Building Bazley's bound for ¹Σ⁺, ³Σ⁺ and ³Π in BLiH⁷⁺ (line, R = 1.5 bohr)

Two electrons move in the continuum around fixed nuclei: Li, B and H lie on a line in that order, with spacing R, where R = 1.5. In atomic units Ĥ = h₁ + h₂ + 1/r₁₂, with h = −∇²/2 − 3/r_Li − 5/r_B − 1/r_H. Energies omit the nuclear repulsion, 5/1.5 + 15/1.5 + 3/3 ≈ 14.333. The point group is C∞v, of whose rotations about the z axis only multiples of 45° are used to sort the states. In each of the sectors ¹Σ⁺ (totally symmetric), ³Σ⁺ and ³Π (transforming like x), the levels are E₀ ≤ E₁ ≤ …, with each multiplet counted once. Which configurations carry the lower bound on E₀?

Bounds are rounded outwards (lower ones down, upper ones up). Gaps and percentages come from the printed numbers.

The states of h below −1.85 are counted by the eigenvalues above 1 of its Birman–Schwinger kernel. Expanding that in 1950 Sturmians, with a bound on the rest, shows that eigenvalue number 32 is at most 0.98, so there are only 31: 11×σ + 6×π + 3×δ + φ. Gaussian orbitals |i⟩ approximate those, and 4×σ + 2×π more, marked °, allow for correlation. Bounds on their residuals prove h ≥ Σ eᵢ|i⟩⟨i| − 1.85(1 − P), where P projects on all 39. These are the main ones used below, with their radius about the centre of charge, their mean inverse distance from each kind of centre (which shows where they sit) and their e:

orbital | √⟨r²⟩ | ⟨1/r_Li⟩ | ⟨1/r_B⟩ | ⟨1/r_H⟩ | e
1σ | 0.476 | 0.67 | 5.00 | 0.66 | −15.184
2σ | 1.18 | 2.86 | 0.78 | 0.35 | −8.316
3σ | 1.16 | 0.94 | 1.28 | 0.84 | −5.619
1π | 1.04 | 0.68 | 1.30 | 0.57 | −5.608
4σ | 1.3 | 0.83 | 1.34 | 0.69 | −5.393
2π | 1.6 | 0.90 | 0.75 | 0.45 | −3.982
5σ | 1.9 | 0.70 | 0.67 | 0.76 | −3.768
6σ | 2.1 | 0.68 | 0.67 | 0.86 | −3.314
3π | 2.1 | 0.45 | 0.70 | 0.55 | −3.093
7σ | 2.3 | 0.51 | 0.66 | 0.56 | −2.891
8σ | 2.3 | 0.70 | 0.64 | 0.34 | −2.708
5π | 2.8 | 0.51 | 0.47 | 0.35 | −2.307
9σ | 3.2 | 0.45 | 0.43 | 0.38 | −2.184
6π | 3.5 | 0.31 | 0.43 | 0.37 | −1.915
12σ° | 1.5 | 1.74 | 3.19 | 0.48 | −1.146
14σ° | 1.6 | 0.84 | 1.86 | 0.61 | −0.701
8π° | 1.5 | 0.60 | 2.34 | 0.58 | −0.331
15σ° | 1.6 | 3.50 | 2.02 | 0.44 | 0.597

Without repulsion a configuration has its bare energy, the sum of its e. A state with an electron outside P is only known to lie above −15.184 − 1.85 = −17.034, a ceiling on every bound from these orbitals. Bazley's projection restores part of the repulsion: by Cauchy–Schwarz, 1/r₁₂ is at least the operator that is (Q r₁₂ Q)⁻¹ on a set Q of configurations and 0 elsewhere, so that replacement lowers every level. A bound is set either by an eigenvalue of the matrix inside Q or by something left outside. Q starts from the lowest configuration. Each later step adds the lowest one outside if that holds the bound down, and otherwise the one that gains most at that step. The first few give a certificate: with their bare energies D on a diagonal and a rounded matrix M ≥ Q r₁₂ Q, completing squares in D + M⁻¹ − x leaves as many negative ones as there are eigenvalues below x. That is done with the exact M⁻¹ and shown rounded, without terms under 0.0005, and rounding M and x can leave it a little below the table's row for the same configurations. The conclusions use each table's last row, and not these short certificates.

¹Σ⁺ has 15·16/2 (σ⊗σ) + 8·9/2 (π⊗π) + 3·4/2 (δ⊗δ) + 1·2/2 (φ⊗φ) = 163 configurations. From above, 128 correlated Gaussians give −27.3764, which leaves 2.9916 to recover from bare (1σ)².

added to Q | its bare energy | bound set by | E₀ ≥ | recovered
(1σ)² | −15.184 − 15.184 = −30.368 | Q's matrix | −28.084 | 76.3%
1σ 4σ | −15.184 − 5.393 = −20.577 | Q's matrix | −28.016 | 78.6%
1σ 12σ° | −15.184 − 1.146 = −16.330 | Q's matrix | −27.979 | 79.9%
1σ 15σ° | −15.184 + 0.597 = −14.587 | Q's matrix | −27.943 | 81.1%
1σ 8σ | −15.184 − 2.708 = −17.892 | Q's matrix | −27.911 | 82.1%
1σ 7σ | −15.184 − 2.891 = −18.075 | Q's matrix | −27.891 | 82.8%
1σ 6σ | −15.184 − 3.314 = −18.498 | Q's matrix | −27.874 | 83.4%
all 163 |  | Q's matrix | −27.687 | 89.6%

For the first three, with x = −27.987:

rows of M | rows of M⁻¹, to four decimals | diagonal of D + M⁻¹ − x
0.439  −0.129  −0.075 | 2.3944  0.2910  0.1814 | 0.0134
−0.129  1.180  −0.190 | 0.2910  0.9033  0.1494 | 8.3133
−0.075  −0.190  1.295 | 0.1814  0.1494  0.8046 | 12.4616

The quadratic form is about 12.462(v₃ + 0.015v₁ + 0.012v₂)² + 8.312(v₂ + 0.035v₁)² + 0.0007v₁². Outside Q nothing is below 1σ 2σ at −23.500, so E₀ ≥ −27.987, against the table's −27.979.

³Σ⁺ has 15·14/2 (σ⊗σ) + 8·7/2 (π⊗π) + 3·2/2 (δ⊗δ) = 136 configurations. From above, 256 correlated Gaussians give −22.7421, which leaves 0.7579 to recover from bare 1σ 2σ.

added to Q | its bare energy | bound set by | E₀ ≥ | recovered
1σ 2σ | −15.184 − 8.316 = −23.500 | Q's matrix | −22.818 | 90.0%
1σ 3σ | −15.184 − 5.619 = −20.803 | Q's matrix | −22.806 | 91.6%
1σ 5σ | −15.184 − 3.768 = −18.952 | Q's matrix | −22.799 | 92.5%
1σ 4σ | −15.184 − 5.393 = −20.577 | Q's matrix | −22.794 | 93.2%
2σ 3σ | −8.316 − 5.619 = −13.935 | Q's matrix | −22.789 | 93.8%
1σ 9σ | −15.184 − 2.184 = −17.368 | Q's matrix | −22.787 | 94.1%
1σ 14σ° | −15.184 − 0.701 = −15.885 | Q's matrix | −22.784 | 94.5%
all 136 |  | Q's matrix | −22.771 | 96.2%

For the first three, with x = −22.8:

rows of M | rows of M⁻¹, to four decimals | diagonal of D + M⁻¹ − x
1.466  −0.197  −0.167 | 0.7078  0.1326  0.0686 | 0.0078
−0.197  1.084  −0.063 | 0.1326  0.9492  0.0444 | 2.9462
−0.167  −0.063  1.845 | 0.0686  0.0444  0.5497 | 4.3977

The quadratic form is about 4.398(v₃ + 0.016v₁ + 0.010v₂)² + 2.946(v₂ + 0.045v₁)² + 0.0008v₁². Outside Q nothing is below 1σ 4σ at −20.577, so E₀ ≥ −22.8, against the table's −22.799.

³Π has 15·8 (σ⊗π) + 8·3 (π⊗δ) + 3·1 (δ⊗φ) = 147 configurations. From above, 256 correlated Gaussians give −19.6800, which leaves 1.1120 to recover from bare 1σ 1π.

added to Q | its bare energy | bound set by | E₀ ≥ | recovered
1σ 1π | −15.184 − 5.608 = −20.792 | Q's matrix | −19.824 | 87.1%
1σ 3π | −15.184 − 3.093 = −18.277 | Q's matrix | −19.797 | 89.5%
1σ 8π° | −15.184 − 0.331 = −15.515 | Q's matrix | −19.786 | 90.5%
1σ 6π | −15.184 − 1.915 = −17.099 | Q's matrix | −19.772 | 91.7%
1σ 2π | −15.184 − 3.982 = −19.166 | Q's matrix | −19.762 | 92.6%
1π 4σ | −5.608 − 5.393 = −11.001 | Q's matrix | −19.755 | 93.3%
1σ 5π | −15.184 − 2.307 = −17.491 | Q's matrix | −19.751 | 93.6%
all 147 |  | Q's matrix | −19.717 | 96.7%

For the first three, with x = −19.788:

rows of M | rows of M⁻¹, to four decimals | diagonal of D + M⁻¹ − x
1.034  −0.270  −0.099 | 1.0197  0.1558  0.1241 | 0.0157
−0.270  1.945  −0.224 | 0.1558  0.5504  0.1267 | 2.0614
−0.099  −0.224  1.095 | 0.1241  0.1267  0.9504 | 5.2234

The quadratic form is about 5.223(v₃ + 0.024v₁ + 0.024v₂)² + 2.058(v₂ + 0.074v₁)² + 0.0014v₁². Outside Q nothing is below 1σ 2π at −19.166, so E₀ ≥ −19.788, against the table's −19.786.

Taking out of the full Q every configuration with an orbital of one symmetry lowers the bounds by:

orbitals | ¹Σ⁺ | ³Σ⁺ | ³Π
σ | 2.681 (to bare (1σ)²) | 0.729 (to bare 1σ 2σ) | 1.075 (to bare 1σ 1π)
π | 0.060 | 0.002 | 1.075 (to bare 1σ 1π)
δ | under 0.001 | under 0.001 | 0.005
φ | under 0.001 | unused | under 0.001

The full bounds took 43 s. In the vector that attains each (uncertified), the slack comes from the projected repulsion and from replacing h by e. Those two parts reach from the unrounded bound up to that vector's own true energy, and so need not add up to the gap to the Gaussians' upper bound. That gap is also given relative to the ionization energy (the ion's ground energy, from a separate trial function, less this level's upper bound: −15.170 + 27.376 = 12.206 for ¹Σ⁺, −15.170 + 22.742 = 7.572 for ³Σ⁺, −15.170 + 19.680 = 4.510 for ³Π).

sector | leading weights | true − projected repulsion | ⟨h₁ + h₂⟩ − bare | gap
¹Σ⁺ | (1σ)² 0.993, 1σ 4σ 0.0033, 1σ 12σ° 0.0010 | 2.8932 − 2.6006 = 0.2926 | 0.0403 | 0.3106 (2.5%)
³Σ⁺ | 1σ 2σ 0.996, 1σ 3σ 0.0022, 1σ 4σ 0.00087 | 0.7189 − 0.7165 = 0.0024 | 0.0273 | 0.0289 (0.38%)
³Π | 1σ 1π 0.974, 1σ 2π 0.013, 1σ 3π 0.0092 | 1.0376 − 1.0153 = 0.0223 | 0.0209 | 0.0370 (0.82%)